Order of two Bloch levels at Γ in a monoclinic lattice with space group Pm

A particle in the infinite continuum has H = −∇² + V, with

V = 0.3 C₁ + 0.2 C₂ − 0.2 C₃ − 0.2 C₄
C₁ = cos x
C₂ = sin x
C₃ = sin z
C₄ = cos x cos y

The coordinates are the phases bᵢ·r of the cell's reciprocal basis, so ∇² = ∂x² + 0.5∂x∂z + 1.25∂y² + 1.5∂z², with energies in units of ħ²b₁²/2m. Reciprocal vectors G = (h, j, l) have integer entries, and |G|² = h² + 0.5hl + 1.25j² + 1.5l².

At Bloch vector k = (0, 0, 0), sector A is odd under (x, y, z) → (x, −y, z). Sector B is even under (x, −y, z). Bound their lowest levels, E_A and E_B, and Δ = E_B − E_A.

Bounds are rounded outwards (lower ones down, upper ones up). Percentages, and bounds on Δ for this V, come from the printed numbers.

Term by term V ≥ −(0.3×1 + 0.2×1 + 0.2×1 + 0.2×1) = −0.9, and subdividing the cell proves V ≥ v = −0.739.

Sector A has symmetrized waves of kinetic energy 1.25, 2.25, 2.25, …, of which eleven are needed.

function | kinetic energy t | mean square
f₁ = sin y | 1.25 | 1/2
f₂ = sin x sin y | 2.25 | 1/4
f₃ = cos x sin y | 2.25 | 1/4
f₄ = sin y sin z | 2.75 | 1/4
f₅ = sin(x − z) sin y | 3.25 | 1/4
f₆ = sin(x + z) sin y | 4.25 | 1/4
f₇ = sin 2y | 5 | 1/2
f₈ = sin 2x sin y | 5.25 | 1/4
f₉ = cos 2x sin y | 5.25 | 1/4
f₁₀ = cos x sin 2y | 6 | 1/4
f₁₁ = cos 2x sin 2y | 9 | 1/4

C₁f₁ = f₃
C₂f₁ = f₂
C₃f₁ = f₄
C₄f₁ = (1/2) f₁₀
Vf₁ = 0.2 f₂ + 0.3 f₃ − 0.2 f₄ − 0.1 f₁₀
C₁f₃ = (1/2) f₁ + (1/2) f₉
C₂f₃ = (1/2) f₈
C₃f₃ = −(1/2) f₅ + (1/2) f₆
C₄f₃ = (1/4) f₇ + (1/4) f₁₁
Vf₃ = 0.15 f₁ + 0.1 f₅ − 0.1 f₆ − 0.05 f₇ + 0.1 f₈ + 0.15 f₉ − 0.05 f₁₁

So f₁ has energy θ = 1.25, and squared couplings (after normalization) w₂ = 0.2²/2 = 0.02, w₃ = 0.3²/2 = 0.045, w₄ = 0.2²/2 = 0.02 and w₁₀ = 0.1²/2 = 0.005. Orthogonal to f₁ and f₃, H ≥ t + v ≥ 2.25 − 0.739 = 1.511. So E = 1.132 is a lower bound if the Schur complement of H − E on f₁ and f₃ is nonnegative. Each other function lowers that by at most the product of its couplings over t + v − E, which leaves 1/2 × [[a, b], [b, c]], with
a = 0.118 − 0.02/0.379 − 0.02/0.879 − 0.005/4.129 ≥ 0.0412
c = 0.559 − 0.005/1.379 − 0.005/2.379 − 0.0025/3.129 − 0.01625/3.379 − 0.00125/7.129 ≥ 0.5474
b = 0.15
As a > 0 and ac ≥ b², E_A ≥ 1.132. From above, f₁ + u f₃ has energy (1.25 + 0.3 u + 1.125 u²)/(1 + 0.5 u²), and u = −0.29 gives E_A ≤ 1.207.

Sector B starts at t = 0, 1, 1, …, of which eleven are needed.

function | t | mean square
g₁ = 1 | 0 | 1
g₂ = cos x | 1 | 1/2
g₃ = sin x | 1 | 1/2
g₄ = cos y | 1.25 | 1/2
g₅ = sin z | 1.5 | 1/2
g₆ = sin(x − z) | 2 | 1/2
g₇ = cos x cos y | 2.25 | 1/4
g₈ = sin(x + z) | 3 | 1/2
g₉ = cos 2x | 4 | 1/2
g₁₀ = sin 2x | 4 | 1/2
g₁₁ = cos 2x cos y | 5.25 | 1/4

C₁g₁ = g₂
C₂g₁ = g₃
C₃g₁ = g₅
C₄g₁ = g₇
Vg₁ = 0.3 g₂ + 0.2 g₃ − 0.2 g₅ − 0.2 g₇
C₁g₂ = (1/2) g₁ + (1/2) g₉
C₂g₂ = (1/2) g₁₀
C₃g₂ = −(1/2) g₆ + (1/2) g₈
C₄g₂ = (1/2) g₄ + (1/2) g₁₁
Vg₂ = 0.15 g₁ − 0.1 g₄ + 0.1 g₆ − 0.1 g₈ + 0.15 g₉ + 0.1 g₁₀ − 0.1 g₁₁

Here θ = 0, and w₂ = 0.3²/2 = 0.045, w₃ = 0.2²/2 = 0.02, w₅ = 0.2²/2 = 0.02 and w₇ = 0.2²/4 = 0.01. Keeping g₁ and g₂, with E = −0.123 below 1 − 0.739:
a = 0.123 − 0.02/0.384 − 0.02/0.884 − 0.01/1.634 ≥ 0.0421
c = 0.5615 − 0.005/0.634 − 0.005/1.384 − 0.005/2.384 − 0.01625/3.384 − 0.0025/4.634 ≥ 0.5425
b = 0.15
As a > 0 and ac ≥ b², E_B ≥ −0.123. From above, g₁ + u g₂ has energy (0.3 u + 0.5 u²)/(1 + 0.5 u²), and u = −0.29 gives E_B ≤ −0.043.

So far −1.33 ≤ Δ ≤ −1.175, which already puts B lower. Now let P project on a sector's n functions of least kinetic energy, listed above or not. Ritz's upper bound ignores the rest. Schur's lower bound keeps the couplings to them, but lowers V to −0.739 among them. Aronszajn's lowers W = V + 0.739 ≥ 0 to WP(PWP)⁻¹PW, and also bounds the second level, which Temple's inequality needs.

sector | n | Ritz (upper) | Schur | Aronszajn | Temple | (upper − best lower)/splitting | time
A | 1 | 1.25 | 1.07 | 1.10 | 0.90 | 12% | 4 ms
A | 3 | 1.189 | 1.164 | 1.165 | 1.156 | 1.9% | 4 ms
A | 7 | 1.1760 | 1.1735 | 1.1736 | 1.1679 | 0.19% | 4 ms
A | 16 | 1.173998 | 1.173935 | 1.173936 | 1.173630 | 0.0049% | 5 ms
A | 36 | 1.17394253 | 1.17394172 | 1.17394173 | 1.17393553 | 6.4×10⁻⁵% | 7 ms
B | 1 | 0.00 | −0.18 | −0.15 | −0.37 | 12% | 5 ms
B | 3 | −0.061 | −0.092 | −0.090 | −0.118 | 2.3% | 4 ms
B | 8 | −0.0742 | −0.0821 | −0.0816 | −0.0878 | 0.59% | 5 ms
B | 18 | −0.07965 | −0.07986 | −0.07985 | −0.08050 | 0.016% | 5 ms
B | 43 | −0.0798246 | −0.0798270 | −0.0798270 | −0.0798425 | 0.00019% | 10 ms

Hence −1.25376953 ≤ Δ ≤ −1.25376633, and B is lower. Among all the levels at this k (uncertified), E_A is band 4 and E_B is band 1.

First-order perturbation theory gives Δ = −1.25. Second order gives 1.25 − 0.065/1 − 0.02/1.5 − 0.005/4.75 ≈ 1.1706 for A, which is provably too low, by about 0.27% of |Δ|. For B it gives 0 − 0.065/1 − 0.02/1.5 − 0.01/2.25 ≈ −0.0828, which is provably too low, by about 0.24% of |Δ|.

By Hellmann–Feynman, ⟨C⟩ is a level's slope in that term's amplitude. Every term has mean 0 in f₁ and g₁. The means in the converged states are uncertified, and the last column is proved.

term | mean in state A | in state B | Δ without the term
C₁ | −0.27 | −0.27 | [−1.26, −1.25]
C₂ | −0.18 | −0.18 | [−1.26, −1.25]
C₃ | 0.13 | 0.13 | [−1.26, −1.25]
C₄ | 0.01 | 0.05 | [−1.26, −1.24]